Zero-point energy of ²⁰⁵Tl⁷⁹Br from local energies

The ¹Σ⁺ state of ²⁰⁵Tl⁷⁹Br, not rotating, is modelled in cm⁻¹ on the whole line by

H = −0.426 d²/dx² + V, V = 21180y² − 600y³ + 1600y⁴, y = 1 − e⁻ˣ < 1.

Here x = 1.2(r − 2.66) for a bond length r in Å, and the reduced mass 56.98 u gives the kinetic coefficient K = 0.426. V was fitted to CCSD(T)/def2-TZVPP energies from 2.45 to 3.02 Å (rms error 0.7 cm⁻¹ about its unrounded minimum) and made to keep a single well outside that range; the rounded numbers define H.

Enclose the lowest eigenvalue E₀, and test the spectroscopic formulas for ²⁰⁵Tl⁷⁹Br against it. All claims are about this model, not about experiment.

Bounds, including any figure marked "at least", are rounded outwards (lower ones down, upper ones up). Slacks and percentages come from the printed numbers.

Expanding, V = 21180(x² − 1.028x³ + 0.7014x⁴ + …). Perturbation theory then gives levels Y₀₀ + ωₑ(v + ½) − ωₑxₑ(v + ½)², with ωₑ = 2√(0.426·21180) = 189.9755774, ωₑxₑ = 0.3964710 and Dunham's constant Y₀₀ = 0.0135017.

A Morse curve D(y − η)² has levels (2v + 1)√(KD)(1 − η) − K(v + ½)². With D = 21129.5 and η = 2.6×10⁻⁵, V minus that curve is about −1.428×10⁻⁵ + 1.099y + 50.5y² − 600y³ + 1600y⁴, which is at least −0.006 (lowest at y = −0.009). So

E₀ ≥ √(0.426·21129.5)·0.999974 − 0.426/4 − 0.006 ≥ 94.759.

For A = d/dx + W(y), H = K A†A + U with U = V − KW² + K(1 − y)dW/dy, so E₀ ≥ min U. A linear W repeats the Morse comparison. A term wy² in W would cancel the −600y³ at w ≈ −3.16, and keeps U bounded below for |w| < √(1600/0.426) = 61.3. Take

W = −0.51415 + 223.02y − 3.15y²,
U ≈ 94.8939 + 0.004885y − 7.05y² − 1.459y³ + 1596y⁴.

U has minima 94.8860 at y = −0.047 and 94.8862 at y = 0.047, so E₀ ≥ 94.886. That removes 89% of the Morse bound's slack. It is still 0.016 under the best upper bound below, 94.90211764. In an uncertified grid solution the discarded K⟨A†A⟩ accounts for under 10⁻⁵ cm⁻¹, and the rest is the mean of U above the bound.

From above, take φ = exp(−222.48x − 223e⁻ˣ). Integrating by parts, 446⟨yⁿ⁺¹⟩ = (1.04 − n)⟨yⁿ⟩ + n⟨yⁿ⁻¹⟩, so ⟨y⟩ = 0.002332, ⟨y²⟩ = 0.00224236160, ⟨y³⟩ = 5.6301×10⁻⁶ and ⟨y⁴⟩ = 1.50584×10⁻⁵. The kinetic energy is 0.426·222.48/2, and

E₀ ≤ ⟨H⟩ ≈ 47.3882400 + 47.4932187 − 0.0033780 + 0.0240935, at most 94.902175.

The local energy Hφ/φ ≈ 94.8828 + 3.8y − 4.554y² − 600y³ + 1600y⁴ has variance σ² = 0.032829. Also V ≥ 21100y², which puts E₁ above 283.4. Temple's inequality, E₀ ≥ ⟨H⟩ − σ²/(E₁ − ⟨H⟩), then lowers ⟨H⟩ by 0.032829/(283.4 − 94.902175) ≈ 0.0001742, to E₀ ≥ 94.901999.

Now multiply φ by a polynomial F(y). Any positive ψ gives Barta's bound E₀ ≥ min Hψ/ψ, which is the factorization with W = −ψ′/ψ; a linear program chooses F for it. Temple's bound uses the F of lowest energy (Ritz's). Each slack is the distance below 94.90211764, relative to the anharmonic shift |E₀ − ωₑ/2| = 0.0857.

degree ≤ | Barta | slack | Temple | slack | Ritz (upper) | time
0 | 92.252 | 3090% | 94.901999 | 0.14% | 94.902175 | 200 ms
2 | 94.728 | 203% | 94.902021 | 0.11% | 94.902162 | 400 ms
4 | 94.888 | 16% | 94.90211759 | 5.8×10⁻⁵% | 94.90211765 | 500 ms
6 | 94.902052 | 0.077% | 94.90211763 | 1.2×10⁻⁵% | 94.90211764 | 700 ms
8 | 94.9021143 | 0.0039% | 94.90211763 | 1.2×10⁻⁵% | 94.90211764 | 1.2 s

Barta's certificate for degree ≤ 4 is F = 1 − 0.00587y − 0.014y² + 1.04y³ + 0.51y⁴. Its local energy dips to 94.8880 at y = −0.047 and 94.8883 at y = 0.047, while φ has an rms width of 0.047 in y. Sturm's theorem shows that neither F nor (H − 94.888)(Fφ)/φ has a root with y ≤ 1.

Barta's bound passes Temple's for φ alone at degree 6. For ²⁰⁵Tl⁷⁹Br the best enclosure is 94.90211763 ≤ E₀ ≤ 94.90211764 cm⁻¹. Hence ωₑ/2 = 94.9878 is too high by at least 0.085, ωₑ/2 − ωₑxₑ/4 = 94.8887 is too low by at least 0.013 and ωₑ/2 − ωₑxₑ/4 + Y₀₀ = 94.9021727 is too high by at least 5.4×10⁻⁵.

Gaps and ratios use the printed bounds unless stated. Intermediate decimals and uncertified values are each rounded from full precision, but the tested formulas use the printed constants. The final lower bound is the table's at degree 6, and the worked certificates are lower rungs.